Be³⁺ in a 120° wedge of a ball: hypervirial bounds

In atomic units, H = −½∇² − 4/r acts in the 3D continuum region r < 1, 0 < φ < 2π/3, with ψ = 0 at r = 1 and ψ = 0 on the flat part of the boundary. The wave function is regular at r = 0. Use moments of the density to locate E, the lowest level with the angular factor (sin θ)^(3/2) sin(3φ/2), and its force on the wall at r = R = 1, meaning −∂E/∂R at fixed potential. Levels are counted within that sector.

Bounds, including intermediate ones, are rounded outwards (lower ones down, upper ones up), and the e at which the search starts is rounded down. Gaps come from the printed numbers.

With r = x and e = 2E, u = r × (radial function) obeys −u″ + Qu = eu, where Q = (15/4)/x² − 8/x. Let ∫u² dx = 1 and w = u′(1)². For g(0) = 0, the commutator with g∂ + ∂g gives ⟨Dg⟩ = g(1)w, where Dg = ½g‴ + 2(e − Q)g′ − Q′g. So
  g = x: w = 2e + 8⟨1/x⟩
  g = x²: w = 4e⟨x⟩ − (15/2)⟨1/x⟩ + 24
  g = x³: w = 6e⟨x²⟩ − 12 + 40⟨x⟩
  g = x⁴: w = 8e⟨x³⟩ − (21/2)⟨x⟩ + 56⟨x²⟩
  g = x⁵: w = 10e⟨x⁴⟩ + 72⟨x³⟩
  g = x⁶: w = 12e⟨x⁵⟩ + (45/2)⟨x³⟩ + 88⟨x⁴⟩
  g = x⁷: w = 14e⟨x⁶⟩ + 60⟨x⁴⟩ + 104⟨x⁵⟩
  g = x⁸: w = 16e⟨x⁷⟩ + (231/2)⟨x⁵⟩ + 120⟨x⁶⟩
If Dg > 0 inside and g(1) ≤ 0, the two sides have opposite signs, so no level has that e. Dg is linear in e, so checking two energies excludes all between. The windows below are placed knowing the levels, from local-energy bounds.

Removing the wall at r = 1 lowers every level, to the Coulomb level n = 3/2 + 1 = 5/2, so E ≥ −4²/(2·2.5²) = −1.280. The search therefore starts at e = −3.

g = x − 2x² + x³ has g(1) = 0 and
  x·Dg = e(2x − 8x² + 6x³) + 23 − 60x + 40x².
At e = −3 that is 23 − 66x + 64x² − 18x³, whose coefficients of x^j(1 − x)^(3 − j) are 23, 3, 1, 3.
At e = 1 that is 23 − 58x + 32x² + 6x³, which stays above 0.031 on 0 < x < 1, coming closest near x = 0.75.
This excludes −3 ≤ e ≤ 1.

g = x + x² − 6x³ + 4x⁴ has g(1) = 0 and
  x·Dg = e(2x + 4x² − 36x³ + 32x⁴) + 1/2 + 96x − 282x² + 224x³.
At e = 1 that is 1/2 + 98x − 278x² + 188x³ + 32x⁴, which stays above 0.49 on 0 < x < 1, coming closest near x = 0.
At e = 4 that is 1/2 + 104x − 266x² + 80x³ + 128x⁴, which stays above 0.49 on 0 < x < 1, coming closest near x = 0.
This excludes 1 ≤ e ≤ 4.

g = 5x − 26x² + 165x³ − 387x⁴ + 351x⁵ − 108x⁶ has g(1) = 0 and
  x·Dg = e(10x − 104x² + 990x³ − 3096x⁴ + 3510x⁵ − 1296x⁶) + 235 − 2604x + (21327/2)x² − 21672x³ + 22842x⁴ − 9504x⁵.
At e = 4 that is 235 − 2564x + (20495/2)x² − 17712x³ + 10458x⁴ + 4536x⁵ − 5184x⁶, which stays above 1.2 on 0 < x < 1, coming closest near x = 0.27.
At e = 8 that is 235 − 2524x + (19663/2)x² − 13752x³ − 1926x⁴ + 18576x⁵ − 10368x⁶, which stays above 0.17 on 0 < x < 1, coming closest near x = 0.62.
This excludes 4 ≤ e ≤ 8.

g = x − 6x² + 107x³ − 944x⁴ + 2989x⁵ − 4262x⁶ + 2828x⁷ − 713x⁸ has g(1) = 0 and
  x·Dg = e(2x − 24x² + 642x³ − 7552x⁴ + 29890x⁵ − 51144x⁶ + 39592x⁷ − 11408x⁸) + 53 − 1428x + 14192x² − 52864x³ + 119313x⁴ − 205376x⁵ + (423521/2)x⁶ − 85560x⁷.
At e = 22 that is 53 − 1384x + 13664x² − 38740x³ − 46831x⁴ + 452204x⁵ − (1826815/2)x⁶ + 785464x⁷ − 250976x⁸, which stays above 2.9 on 0 < x < 1, coming closest near x = 0.73.
At e = 31 that is 53 − 1366x + 13448x² − 32962x³ − 114799x⁴ + 721214x⁵ − (2747407/2)x⁶ + 1141792x⁷ − 353648x⁸, which stays above 3.6 on 0 < x < 1, coming closest near x = 0.36.
This excludes 22 ≤ e ≤ 31.

Local-energy bounds show that the lowest level is the only one between e = 8 and 22, with the next Δ ≈ 41.0 higher. For each degree of g, linear programs extend chains of excluded windows inwards from those two values until the steps become small, each aimed part of the way to the known level and checked exactly. On what is left, any g with g(1) = 1 puts w between the extremes of Dg.
degree | new windows | e ≥ | e ≤ | gap/Δ | w ≥ | w ≤ | seconds
4 | 0 | 8 | 22 | 0.34 | 30 | 61 | 0.06
6 | 2 | 8 | 22 | 0.34 | 31 | 60 | 0.1
8 | 15 | 11.7 | 13.0 | 0.032 | 38.1 | 40.8 | 0.3
10 | 16 | 12.09 | 12.20 | 0.0027 | 38.88 | 39.11 | 0.4
12 | 18 | 12.1597 | 12.1641 | 1.1e-4 | 39.0255 | 39.0347 | 0.6
14 | 20 | 12.16101 | 12.16117 | 3.9e-6 | 39.02812 | 39.02845 | 0.9
The best of these give 6.080505 ≤ E ≤ 6.080585, and the force w/(2R³) = w/2 lies between 19.51406 and 19.51423.

The eigenfunction has e ≈ 12.16, ⟨1/x⟩ ≈ 1.838, ⟨x⟩ ≈ 0.5924 and ⟨x²⟩ ≈ 0.3746 (uncertified), so the first relation reads w ≈ 24.32 + 14.70 ≈ 39.0.